Building the Kantorovich potential of three electrons on 9 sites of a square lattice

A finite lattice model has three electrons, at most one per site. The sites are A (1,0), B (0,1), C (1,1), D (2,1), E (1,2), F (2,2), G (3,2), H (0,3), J (1,3):

    A
  B C D
    E F G
  H J

The Coulomb pair energy 60/r is rounded to w = 60, 42, 30, 27, 21, 20, 19 at squared distances r² = 1, 2, 4, 5, 8, 9, 10. The mean occupations are ρ = A 0.3, B 0.4, C 0.4, D 0.3, E 0.3, F 0.4, G 0.3, H 0.4, J 0.2. A plan is a mixture of configurations (lists of occupied sites) with these means, and V is the least mean repulsion of any plan. No quantum state with these occupations has less.

The pair energies are
   B  C  D  E  F  G  H  J
A 42 60 42 30 27 21 19 20
B    60 30 42 27 19 30 27
C       60 60 42 27 27 30
D          42 60 42 21 27
E             60 30 42 60
F                60 27 42
G                   19 27
H                      60

Given any potential u on the sites, call a configuration's repulsion minus its sum of u its net energy. If c is the lowest of the 84 net energies, averaging gives V ≥ c + Σ u_i ρ_i. Start from the Hartree potential Σ_{j≠i} w_ij ρ_j, rounded: u = A 91, B 92, C 120, D 112, E 124, F 109, G 83, H 76, J 104. The lowest is BDJ, with c = 84 − 92 − 112 − 104 = −224, so V ≥ −224 + 302.6 = 78.6.

If every lowest configuration has at most k electrons in a set S, but ρ(S) > k, raising u on S by δ gains δ(ρ(S) − k), until a fuller configuration ties. Each step scans many sets for an S with a large gain. It lists the configurations that are lowest, then one that ties with them soonest and its present net energy.
1. S = ABCH has ρ = 1.5 but gets 1 from BDJ. CFH has 2 there, at 96 − 120 − 109 − 76 = −209, so δ = 15. Now u = (106, 107, 135, 112, 124, 109, 83, 91, 104), c = −239, V ≥ 86.1.
2. S = BEFG has ρ = 1.4 but gets 1 from BDJ, CFH. AEG has 2 there, at 81 − 106 − 124 − 83 = −232, so δ = 7. Now u = (106, 114, 135, 112, 131, 116, 90, 91, 104), c = −246, V ≥ 88.9.
3. S = ABC has ρ = 1.1 but gets 1 from AEG, BDJ, CFH. ABF has 2 there, at 96 − 106 − 114 − 116 = −240, so δ = 6. Now u = (112, 120, 141, 112, 131, 116, 90, 91, 104), c = −252, V ≥ 89.5.
4. S = ABCDEH has ρ = 2.1 but gets 2 from ABF, AEG, BDJ, CFH. ABE has 3 there, at 114 − 112 − 120 − 131 = −249, so δ = 3. Now u = (115, 123, 144, 115, 134, 116, 90, 94, 104), c = −258, V ≥ 89.8.
5. S = ABCDGH has ρ = 2.1 but gets 2 from ABE, ABF, AEG, BDE, BDJ, CFH. CGH has 3 there, at 73 − 144 − 90 − 94 = −255, so δ = 3. Now u = (118, 126, 147, 118, 134, 116, 93, 97, 104), c = −264, V ≥ 90.1.

The lowest configurations can now be mixed into ρ, and such a plan attains the bound:
probability | configuration | repulsion | sum of u
0.3 | CFH | 42 + 27 + 27 = 96 | 360
0.2 | AEG | 30 + 21 + 30 = 81 | 345
0.2 | BDJ | 30 + 27 + 27 = 84 | 348
0.1 | ABF | 42 + 27 + 27 = 96 | 360
0.1 | BDE | 30 + 42 + 42 = 114 | 378
0.1 | CGH | 27 + 27 + 19 = 73 | 337
Hence V = 0.3·96 + 0.2·81 + 0.2·84 + 0.1·96 + 0.1·114 + 0.1·73 = 90.1, which is 61.13 below the mean field, Σ_{i<j} w_ij ρ_i ρ_j = 151.23. Relative to that 61.13, the gap was 19% initially, 6.5% after step 1, 0.98% after step 3 and 0.49% after step 4.

Since c doesn't depend on ρ, the same u is a tangent bound for every other density:
charge moved | tangent bound | exact | an optimal plan
0.1 from J to F | 90.1 + 0.1·12 = 91.3 | 93.1 | 0.4 CFH + 0.2 AEG + 0.1 ABF + 0.1 BDE + 0.1 BDG + 0.1 BDJ
0.2 from F to D | 90.1 + 0.2·2 = 90.5 | 92.1 | 0.3 CGH + 0.2 ADE + 0.2 BDJ + 0.1 ABF + 0.1 BDE + 0.1 CFH
0.3 from A to B | 90.1 + 0.3·8 = 92.5 | 93.9 | 0.3 BEG + 0.3 CFH + 0.2 BDJ + 0.1 BCF + 0.1 BDH
0.3 from H to G | 90.1 − 0.3·4 = 88.9 | 96.1 | 0.3 AEG + 0.2 BDF + 0.2 CGJ + 0.1 BCF + 0.1 BDG + 0.1 CFH